Positive kernels for the spin-½ chain with Ising couplings 2/(r² + 1), short-range XX bonds and short-range Ising bonds

Each site n ∈ ℤ has a spin Sₙ of length ½ (ħ = 1), and

H = Σₙ Σᵣ J(r) SᶻₙSᶻₙ₊ᵣ + Σₙ [SˣₙSˣₙ₊₁ + SʸₙSʸₙ₊₁ − 1.5 SᶻₙSᶻₙ₊₁],

with J(r) = 2/(r² + 1) for every r ≥ 1. Bound the ground-state energy per site, e, with no cut-off on the range.

Bounds are rounded outwards (lower ones down, upper ones up), and each term of a lower bound, such as the self-energy, is rounded down. Gaps and percentages come from the printed numbers.

For a block of ℓ adjacent spins with total spin T, let Q(ℓ) = (Tᶻ)² ≥ 0. Summed over positions, it holds each pair at distance r < ℓ with weight 2(ℓ − r), and each (Sᶻₙ)² with weight ℓ. Since J = 1, 2/5, 1/5, 2/17, 1/13, 2/37, … is convex, the numbers a(ℓ) = [J(ℓ − 1) − 2J(ℓ) + J(ℓ + 1)]/2 are positive: a(4) = 23/1105, a(5) = 73/8177, a(6) ≈ 0.00441, a(7) ≈ 0.00241, …. Per site, the sum of a(ℓ)Q(ℓ) over ℓ ≥ 4 is ½G(0) (Sᶻₙ)² + Σᵣ G(r) SᶻₙSᶻₙ₊ᵣ, where G equals J for r ≥ 3 and continues inwards along a straight line, G(2) = 24/85, G(1) = 31/85 and G(0) = 38/85. G is called a positive kernel because this operator is nonnegative. Odd blocks have half-integer spin and Q ≥ 1/4, so it is even at least (1/4)[a(5) + a(7) + …] ≥ 0.0033.

Taking that operator out of H leaves J − G = 54/85 at r = 1 and 2/17 at r = 2, the short-range terms, and the self-energy −(19/85) (Sᶻₙ)² = −19/340. Apart from that constant, this is the sum of the translates of

K = −(147/340) (Sᶻ₁Sᶻ₂ + Sᶻ₂Sᶻ₃) + (2/17) Sᶻ₁Sᶻ₃ + (1/2) (Sˣ₁Sˣ₂ + Sʸ₁Sʸ₂ + Sˣ₂Sˣ₃ + Sʸ₂Sʸ₃),

and so at least K's lowest level per site. The sectors of K begin at −0.2713 for total Sᶻ = ±½ (3 states) and −127/680 ≈ −0.187 for ±3/2 (1). So e ≥ −0.2713 − 0.0559 + 0.0033 = −0.3239.

A matrix-product state of bond dimension 24, with blocks of over 49 spins bounded piecewise by Cauchy–Schwarz, gives e ≤ −0.2904. It has ⟨Q(4)⟩ = 0.47, ⟨Q(5)⟩ = 0.48, ⟨Q(6)⟩ = 0.49, ⟨Q(7)⟩ = 0.51 and ⟨Q(12)⟩ = 0.56. Its Σ a(ℓ)[⟨Q(ℓ)⟩ − min Q(ℓ)] over 4 ≤ ℓ ≤ 49 is 0.017, which is 51% of the gap from −0.2904 down to −0.3239.

Using only blocks with ℓ ≥ 6 gives G(0), …, G(4) ≈ 0.1913, 0.1684, 0.1455, 0.1227, 0.09979, so J − G ≈ 0.8316, 0.2545, 0.0773, 0.0179. Sharing each remaining term unevenly among its copies on five spins gives

K = −0.425 Sᶻ₁Sᶻ₂ + 0.0908 Sᶻ₂Sᶻ₃ + 0.0908 Sᶻ₃Sᶻ₄ − 0.425 Sᶻ₄Sᶻ₅ + 0.04 Sᶻ₁Sᶻ₃ + 0.1745 Sᶻ₂Sᶻ₄ + 0.04 Sᶻ₃Sᶻ₅ + 0.03865 Sᶻ₁Sᶻ₄ + 0.03865 Sᶻ₂Sᶻ₅ + 0.0179 Sᶻ₁Sᶻ₅ + 0.49 (Sˣ₁Sˣ₂ + Sʸ₁Sʸ₂) + 0.01 (Sˣ₂Sˣ₃ + Sʸ₂Sʸ₃) + 0.01 (Sˣ₃Sˣ₄ + Sʸ₃Sʸ₄) + 0.49 (Sˣ₄Sˣ₅ + Sʸ₄Sʸ₅).

The sectors of K begin at −0.28531 for total Sᶻ = ±½, −0.221 for ±3/2 and −3187/40000 ≈ −0.080 for ±5/2. So e ≥ −0.2854 − 0.0240 (self-energy) + 0.0010 (odd blocks) − 0.0001 (rounding of the couplings) = −0.3085.

Below, couplings that fit in a cluster are bounded by minimizing over density matrices with equal left and right marginals. The longer ones are each set to their least value, −0.25 J(r), or absorbed in a kernel that equals J at those distances. It is the straight line, or an optimized one that may hold any squares of weighted sums of 25 adjacent spins and reweight the odd blocks. A gap is the distance to −0.2904 as a fraction of |e| ≈ 0.2904.

spins | ΣJ beyond the cluster | bond by bond | gap | straight line | gap | optimized | gap | its time
3 | 0.75 | −0.515 | 77% | −0.3239 | 12% | −0.323 | 11% | 0.1 s
4 | 0.55 | −0.481 | 66% | −0.3239 | 12% | −0.323 | 11% | 0.1 s
5 | 0.44 | −0.421 | 45% | −0.308 | 6.1% | −0.307 | 5.7% | 0.1 s
6 | 0.36 | −0.406 | 40% | −0.308 | 6.1% | −0.307 | 5.7% | 0.3 s
7 | 0.30 | −0.378 | 30% | −0.2998 | 3.2% | −0.2992 | 3.0% | 0.4 s
8 | 0.26 | −0.371 | 28% | −0.2998 | 3.2% | −0.2992 | 3.0% | 3 s

Altogether −0.2992 ≤ e ≤ −0.2904. The lower bound comes from the table's optimized entry for eight spins, by a separate certificate that is not printed. On eight spins the optimized kernel leaves a gap of 0.0088, 9.2 times smaller than the 0.0806 from bounding far bonds one by one. The kernels there, and the uncertified means of SᶻₙSᶻₙ₊ᵣ, are:

r | J | straight-line G | optimized G | mean with the optimized G | in the trial state
0 | – | 0.082 | 0.089 | – | –
1 | 1.0 | 0.075 | 0.085 | −0.059 | −0.055
2 | 0.40 | 0.069 | 0.080 | −0.044 | −0.042
3 | 0.20 | 0.063 | 0.074 | −0.019 | −0.018
4 | 0.12 | 0.056 | 0.065 | −0.008 | −0.004
5 | 0.077 | 0.050 | 0.056 | −0.019 | 0.0001
6 | 0.054 | 0.044 | 0.047 | −0.044 | 0.0002
7 | 0.040 | 0.037 | 0.039 | −0.059 | −0.001